The Hartree–Fock weight in 2-pyrrolidone, from energy moments

2-Pyrrolidone, C₄H₇NO, has the SMILES O=C1CCCN1, whose order numbers its heavy atoms. The conformer taken has these (x, y, z) in Å: O1 (−0.01, 0.01, −2.60), C2 (−0.01, 0.04, −1.39), C3 (0.12, −1.15, −0.42), C4 (−0.24, −0.57, 0.96), C5 (0.09, 0.94, 0.82), N6 (−0.10, 1.16, −0.61), H on C3 (−0.51, −1.98, −0.74), H on C3 (1.16, −1.50, −0.46), H on C4 (−1.31, −0.70, 1.15), H on C4 (0.31, −1.03, 1.78), H on C5 (1.12, 1.16, 1.13), H on C5 (−0.59, 1.56, 1.42), H on N6 (−0.03, 2.08, −1.04). Ĥ is the Coulomb Hamiltonian of 34 electrons (12 more are frozen) in 18 orbitals: 7a² 8a² 9a² 10a² 11a² 12a² 13a² 14a² 15a² 16a² 17a² 18a² 19a² 20a² 21a² 22a² 23a² of Hartree–Fock (RHF) in cc-pVDZ, and the lowest of the 14 virtual combinations closest to the STO-3G space. Its rounded integrals define a finite-basis problem, not the continuum one. Energies are in mEh, with totals counted from E(RHF) = −284.901 Eh. The Fock levels are 7a −1375 (57% on O1), 8a −1244 (41% on N6), 9a −1055 (28% on C4), 10a −970 (26% on C5), 11a −832 (32% on H), 12a −784 (36% on N6), 13a −685 (22% on C5), 14a −672 (23% on H), 15a −617 (30% on O1), 16a −585 (41% on H), 17a −569 (35% on O1), 18a −556, 19a −549 (35% on C4), 20a −502 (32% on C4), 21a −480 (39% on H), 22a −404 (64% on O1), 23a −385 (54% on N6) and 24a 290 (59% on C2). Percentages are uncertified weights of orbitals on atoms (all H together) and, below, of vectors in excitations i → a of the RHF determinant (only the largest are listed).

ψ is the lowest of 171 ¹A states (in C₁), with energy E₀. Bound w = |⟨Φ|ψ⟩|², for the RHF determinant Φ, from its Lanczos coefficients a_k (diagonal) and b_k, which encode its energy moments, and a sharp floor under the second level. Bounds are rounded outwards. Widths are taken from the printed bounds; other table entries, intermediate steps and diagnostics use unrounded values.

As exceptions, (V/D)², the share of the variance and the share of the slack come from the printed numbers.

The second ¹A level (81% 22a → 24a), rounded down, is β = 257. A verified Cholesky factorization of Ĥ − β plus a rank-one term proves that only ψ lies below it (this step needs the whole matrix, and is not timed below). So w is Φ's whole weight below 257. These are the heaviest excitations in ψ, each with the norm V and mean energy D of its part of ĤΦ, and the first-order weight (V/D)² (all uncertified):
excitation | coupling V | energy D | (V/D)² | weight in ψ
23a² → 24a² | 64 | 951 | 0.0045 | 0.0039
18a 21a → 24a² | 54 | 1336 | 0.0016 | 0.0025
18a² → 24a² | 53 | 1285 | 0.0017 | 0.0020
21a 23a → 24a² | 38 | 1058 | 0.0013 | 0.0018
21a² → 24a² | 37 | 1269 | 0.00085 | 0.0012

Their V² make up 53% of the variance, b₁² = 154.25². With a₁ = 0, Cantelli's inequality gives w ≥ 257²/(257² + 154.25²) ≈ 0.735. Next, a₂ = 1356.29, so the Ritz values are 678.145 ∓ √(678.145² + 154.25²) = −17.32 and 1373.61. As E₀ is below the first, averaging (Ĥ − 1373.61)² in Φ gives w ≤ (154.25² + 1373.61²)/1390.93² ≈ 0.988 (Gauss). For the other side, the pivots of the Lanczos matrix minus β start from d₁ = −257, with d₂ = 1356.29 − 257 + 154.25²/257 = 1191.9. Closing the chain with a* = β + b₂²/d₂ = 257 + 575.45²/1191.9 = 534.8 makes β an eigenvalue, with the levels −29.8, 257 and 1663.9 (Gauss–Radau) and the lowest eigenvector (1, −0.1929, 0.1966). No spectrum with these moments has less weight below β (Chebyshev–Markov–Stieltjes), so w ≥ 1/(1 + 0.1929² + 0.1966²) ≈ 0.929.

Repeating this for 7 steps (0.4 ms to find a_k and b_k), the lowest levels also enclose E₀ (Lehmann, Ritz). The last column uses the uncertified w = 0.98030:
k | a_k | b_k | d_k | a* | E₀ ≥ | E₀ ≤ | w ≥ | w ≤ | width/(1 − w)
1 | 0 | 154 | −257 | 164 | −92.6 | 0 | 0.735 | 1 | 13
2 | 1356 | 575 | 1192 | 535 | −29.8 | −17.3 | 0.929 | 0.988 | 3.0
3 | 2111 | 661 | 1576 | 534 | −21.1 | −19.4 | 0.9738 | 0.9832 | 0.48
4 | 1220 | 606 | 685 | 793 | −20.40 | −19.99 | 0.9781 | 0.9813 | 0.16
5 | 1664 | 593 | 872 | 660 | −20.217 | −20.129 | 0.97962 | 0.98050 | 0.045
6 | 2076 | 677 | 1416 | 580 | −20.164 | −20.148 | 0.98018 | 0.98035 | 0.0086
7 | 1698 | 681 | 1118 | 672 | −20.1552 | −20.1522 | 0.980278 | 0.980317 | 0.0020

At k = 3, 69% of the slack is in the lower bound, whose spectrum puts 0.012 at 257. The true second level has 3.5×10⁻⁷, and the heaviest excited levels have 0.0026 at 497 (38% 21a → 24a), 0.0013 at 507 (44% 15a → 24a) and 0.0073 at 1095 (17% 18a 21a → 24a²), uncertified. Lowering β to 118 or 35 would leave w ≥ 0.953 or 0.839. Knowing E₀ = −20.15 would give Eckart's w ≥ 257/277.15 ≈ 0.927, and Gordon's w ≤ 1/(1 + (20.15/154.25)²) ≈ 0.984, and then [0.9735, 0.9814] at k = 2, [0.9791, 0.9805] at k = 3 and [0.97998, 0.98033] at k = 4.

Varying O1–C2 (moving its two sides rigidly), with new orbitals each time:
O1–C2 | b₁ | a₂ | b₂ | β | w ≥ (Cantelli) | w at k = 2 | w later | heaviest excitation
1.10 Å | 156 | 1472 | 578 | 306 | 0.794 | [0.949, 0.990] | [0.9834, 0.9850] at k = 4 | 0.16% 23a² → 24a²
1.21 Å | 154 | 1356 | 575 | 257 | 0.735 | [0.929, 0.988] | [0.9781, 0.9813] at k = 4 | 0.39% 23a² → 24a²
1.40 Å | 145 | 1276 | 548 | 208 | 0.671 | [0.912, 0.988] | [0.9761, 0.9783] at k = 5 | 0.87% 23a² → 24a²
1.60 Å | 130 | 1291 | 491 | 219 | 0.738 | [0.942, 0.991] | [0.9822, 0.9858] at k = 4 | 0.39% 23a² → 24a²
1.90 Å | 125 | 1234 | 468 | 227 | 0.766 | [0.947, 0.991] | [0.9822, 0.9858] at k = 4 | 0.37% 20a² → 24a²